Quantum free energy of scalar vibrations on the Lieb lattice with two types of bond at T = 1/4

The infinite Lieb lattice has sites A, B and C in each cell (r₁,r₂). With a bare letter meaning cell 0, the bonds of type 1 are the translates of A–B and A–C; those of type 2 are the translates of A–B(−1,0) and A–C(0,−1). Each site has one displacement u, with mass 1. Bonds have energy ½κ(u − u′)², with κ = 1 on type 1 and 2 on type 2. With ħ and Boltzmann's constant 1, bound W, the excess of the quantum over the classical free energy per mode.

Bounds are rounded outwards (lower ones down, upper ones up), and the gaps between them come from the printed numbers.

W is the mean of g = T ln(sinh y/y), y = 2√x, over the eigenvalues x = ω² of D, the matrix of force constants. As a sum of T ln(1 + x/ν²) over Matsubara frequencies ν, g(x) has derivatives of alternating sign. The absolute entries of D map the site weights (2, 1, 1) to (18, 9, 9), at most 9 times as much, so x ≤ 9.

Summing the squares in a row of Dᵏ gives the diagonal of D²ᵏ.
At A, D²: 6² + 2×2² + 2×1² = 46; D⁴: 46² + 2×18² + 2×9² + 4×2² = 2942; D⁶: 366² + 2×148² + 2×77² + 4×30² + 6×4² + 6×2² = 193342; D⁸: 2942² + 2×1206² + 2×657² + 4×346² + 6×72² + 6×36² + 4×8² + 4×4² = 12945598.
At B and C, D²: 3² + 2² + 1² = 14; D⁴: 18² + 14² + 9² + 4² + 4×2² + 1² = 634; D⁶: 148² + 87² + 77² + 48² + 4×24² + 12² + 3×4² + 3×2² = 40214; D⁸: 1206² + 657² + 634² + 444² + 4×228² + 117² + 3×72² + 3×36² + 2×10² + 2×8² + 10×4² + 2×2² = 2726738.

For k = 0, 1, …, the moments mₖ = ⟨xᵏ⟩ begin 1, 4, 74/3, 180, 4210/3, 11244, 273770/3, 746148. The means of (9 − x)xᵏ begin 5, 34/3, 42, 650/3, 1386, 29818/3.

A Gauss, Radau or Lobatto rule replaces the spectrum by a few weighted nodes with the same moments up to order K, fixing none, one or both ends of x's range as nodes. The others are the roots of a polynomial that is orthogonal under the weight which vanishes at those ends. The rule integrates a Hermite interpolant of g, whose remainder has one sign, so rules with a node at 0 give lower bounds and the others upper bounds.
K = 1: Lobatto gives (5/9) g(0) + (4/9) g(9), so W ≥ 0.390.
   Gauss gives g(4), so W ≤ 0.481.
K = 2: Radau gives (13/37) g(0) + (24/37) g(37/6), so W ≥ 0.433.
   Radau gives (75/101) g(34/15) + (26/101) g(9) ≈ 0.2252 + 0.2262, so W ≤ 0.452.
K = 3: Lobatto gives (367/1701) g(0) + 0.5777 g(63/17) + (251/1215) g(9) ≈ 0 + 0.2612 + 0.1815, so W ≥ 0.4427.
   Gauss, from the roots of 39x² − 366x + 502, gives 0.6145 g(1.668) + 0.3855 g(7.717) ≈ 0.1437 + 0.3034, so W ≤ 0.4471.
K = 4: Radau, from the roots of 251x² − 2640x + 4985, gives 0.1236 g(0) + 0.54719 g(2.4668) + 0.329169 g(8.05112) ≈ 0 + 0.17805 + 0.26709, so W ≥ 0.4451.
   Radau, from the roots of 367x² − 2733x + 3112, gives 0.5357 g(1.403) + 0.31477 g(6.0439) + 0.14956 g(9) ≈ 0.10775 + 0.20704 + 0.13143, so W ≤ 0.4463.
K = 5: Lobatto, from the roots of 389x² − 3717x + 6338, gives 0.1035 g(0) + 0.534073 g(2.22171) + 0.26925 g(7.3336) + 0.0932079 g(9) ≈ 0 + 0.159297 + 0.204198 + 0.081908, so W ≥ 0.44540.
   Gauss, from the roots of 1849x³ − 22884x² + 68971x − 44232, gives 0.32876 g(0.87997) + 0.366140 g(3.32814) + 0.305098 g(8.16831) ≈ 0.043563 + 0.151990 + 0.250151, so W ≤ 0.44571.
K = 6: Radau, from the roots of 1843x³ − 27110x² + 113977x − 129494, gives 0.08154 g(0) + 0.46140254 g(1.8424007) + 0.17050436 g(4.6293606) + 0.2865501 g(8.237951) ≈ 0 + 0.1174819 + 0.0916675 + 0.2363813, so W ≥ 0.445530.
   Radau, from the roots of 2951x³ − 33379x² + 86666x − 43936, gives 0.2514817 g(0.6692611) + 0.4191324 g(2.858007) + 0.27188505 g(7.7838125) + 0.0575008 g(9) ≈ 0.0259031 + 0.1538860 + 0.2153034 + 0.0505301, so W ≤ 0.445623.

Gaps are relative to the last row's midpoint, W ≈ 0.446, and K = 9 is skipped.
K | W ≥ | W ≤ | gap/W
6 | 0.445530 | 0.445623 | 0.021%
7 | 0.445585 | 0.445609 | 0.0054%
8 | 0.4455958 | 0.4456030 | 0.0016%
10 | 0.44559775 | 0.44559844 | 0.00015%
11 | 0.44559813 | 0.44559833 | 4.5×10⁻⁵%
These rules and 20 exact moments took 0.05 s. The Wigner–Kirkwood series begins 2/3 − 74/135 + 64/63 − 6736/2835 ≈ −1.242, with growing terms from the second on. At K = 8, knowing only x ≤ 18 gives W ≤ 0.4456062, and having no ceiling W ≤ 0.4456085, which multiply the gap by 1.4 and 1.8.

Doubling the mass of every B changes the moments to 1, 7/2, 83/4, 1167/8, 51953/48, …, and K = 11 then gives 0.39447277 ≤ W′ ≤ 0.39447295. The reduced isotopic partition-function ratio r per B has ln r = 3(W − W′)/T, so 0.6135021 ≤ ln r ≤ 0.6135068, where Bigeleisen and Mayer's first-order formula gives 1.00.